Ising model on the stacked kagome lattice: how to share the energy among clusters

The infinite stacked kagome lattice consists of the integer points (x, y, z) with x and y not both even, with metric R² = x² + xy + y² + z². Each site has a spin σ = ±1, and H = Σ J σᵢσⱼ, counting each pair once, with couplings labelled by symmetry class.

class | R² | example | pairs per site
1 | 1 | (1,0,0) to (0,1,0), Δz = 0 | 2
1′ | 1 | (1,0,0) to (1,0,1), Δz = ±1 | 1
2 | 2 | (0,1,0) to (1,0,1) | 4

Bound the ground-state energy per site, E₀, for (J₁, J₁′, J₂) = (3, 1, 1), (2, 2, 1) and (6, −1, −3).

With spatial averages C = ⟨σᵢσⱼ⟩, the energy per site is E = 2J₁C₁ + J₁′C₁′ + 4J₂C₂. If a cluster's energy ε averages to E over its symmetry images, then E₀ ≥ min ε. Equal shares divide each coefficient by the number of such terms in the cluster. Optimized shares, from a linear program, move weight between terms that are congruent under the lattice's symmetries. Consistent marginals also allow differences of congruent products that are not in H, which average to zero too. Every bound is checked exactly on all states. The clusters need not be nested, and a site's letter also stands for its value.

sites | cluster | terms in C₁, C₁′, C₂ | states up to symmetry
6 | a (1,0,0), b (0,1,0), c (1,1,0), d (1,0,1), e (0,1,1), f (1,1,1) | 6, 3, 6 | 13
7 | a (1,1,−1), b (1,0,0), c (0,1,0), d (1,1,0), e (2,1,0), f (1,2,0), g (1,1,1) | 6, 2, 8 | 42
9 | a (1,0,0), b (0,1,0), c (1,1,0), d (1,0,1), e (0,1,1), f (1,1,1), g (1,0,2), k (0,1,2), l (1,1,2) | 9, 6, 12 | 74
10 | a (1,0,0), b (0,1,0), c (1,1,0), d (2,1,0), e (1,2,0), f (1,0,1), g (0,1,1), k (1,1,1), l (2,1,1), m (1,2,1) | 12, 5, 12 | 168
12 | a (1,0,−1), b (0,1,−1), c (1,1,−1), d (1,0,0), e (0,1,0), f (1,1,0), g (1,0,1), k (0,1,1), l (1,1,1), m (1,0,2), o (0,1,2), p (1,1,2) | 12, 9, 18 | 430

The 6-site cluster can be checked by hand. The table below lists its states up to symmetry and a flip of all spins, with their sums of the terms in C₁, C₁′, C₂, and their energies.
For (3, 1, 1), equal shares for (C₁, C₁′, C₂) are (1, 1/3, 2/3), which gives ε₁ ≥ −3.
For (2, 2, 1), equal shares are (2/3, 2/3, 2/3), which gives ε₂ ≥ −2.
For (6, −1, −3), equal shares are (2, −1/3, −2), which gives ε₃ ≥ −23/3.

abcdef | sums of its terms | 3ε₁ | 3ε₂ | 3ε₃
++++++ | 6, 3, 6 | 33 | 30 | −3
+++++− | 2, 1, 2 | 11 | 10 | −1
++++−− | 2, −1, −2 | 1 | −2 | 25
+++−−− | 6, −3, −6 | 3 | −6 | 75
++−++− | −2, 3, −2 | −7 | −2 | −3
++−+−+ | −2, −1, 2 | −3 | −2 | −23
++−+−− | −2, 1, −2 | −9 | −6 | −1
++−−−+ | −2, −3, 2 | −5 | −6 | −21

For (3, 1, 1), take σ = −1 only at (0,1,0), (1,1,0), (1,1,1), with periods (2,0,0), (0,2,0), (0,0,2) (6-site cell). Its moments (C₁, C₁′, C₂) are (−1/3, 1/3, −1/3), so E₀ ≤ −3. The table gives a lowest state of each cluster under equal shares, and its lower bounds. Gaps, in brackets, are relative to the ordering energy (a uniformly random configuration’s energy minus this one’s), 3. Consistent marginals gain nothing over optimized shares on these clusters. An entry “same” repeats the bound to its left.

sites | lowest state | equal | optimized
6 | ++−+−− | −3 | same
7 | +−−+−−+ | −5 (67%) | −11/3 (22%)
9 | ++−+−−++− | −3 | same
10 | ++−+++−−+− | −47/15 (4.4%) | −3
12 | ++−+−−++−+−− | −3 | same

So E₀ = −3. On 7 sites equal shares pick +−−+−−+, which, averaged over the cluster's symmetries, gives ⟨bd⟩ = −1 but ⟨bc⟩ = 1, although these are congruent.

For (2, 2, 1), take the structure found for (3, 1, 1). Its moments are (−1/3, 1/3, −1/3), so E₀ ≤ −2. Gaps, in brackets, are relative to the ordering energy, 2. Consistent marginals gain nothing over optimized shares on these clusters.

sites | lowest state | equal | optimized
6 | +++−−− | −2 | same
7 | ++−−+−+ | −10/3 (67%) | same
9 | +++−−−+++ | −2 | same
10 | ++−+++−−+− | −34/15 (13%) | −2
12 | +++−−−++++−− | −2 | same

So E₀ = −2. On 10 sites equal shares pick ++−+++−−+−, which gives ⟨ck⟩ = 1 but ⟨af⟩ = 0.

For (6, −1, −3), take σ = −1 only at (1,0,0), (1,1,1), with periods (2,0,0), (0,2,0), (0,0,2) (6-site cell). Its moments are (−1/3, −1/3, 1/3), so E₀ ≤ −23/3. Gaps, in brackets, are relative to the ordering energy, 23/3. Consistent marginals gain nothing over optimized shares on these clusters.

sites | lowest state | equal | optimized
6 | ++−+−+ | −23/3 | same
7 | +++−+++ | −15 (96%) | −25/3 (8.7%)
9 | ++−+−+++− | −23/3 | same
10 | ++−+++−++− | −39/5 (1.7%) | −23/3
12 | ++−+−+++−+−+ | −23/3 | same

So E₀ = −23/3.

The linear programs for the two largest clusters took 0.08 s on 10 sites and 0.2 s on 12 sites.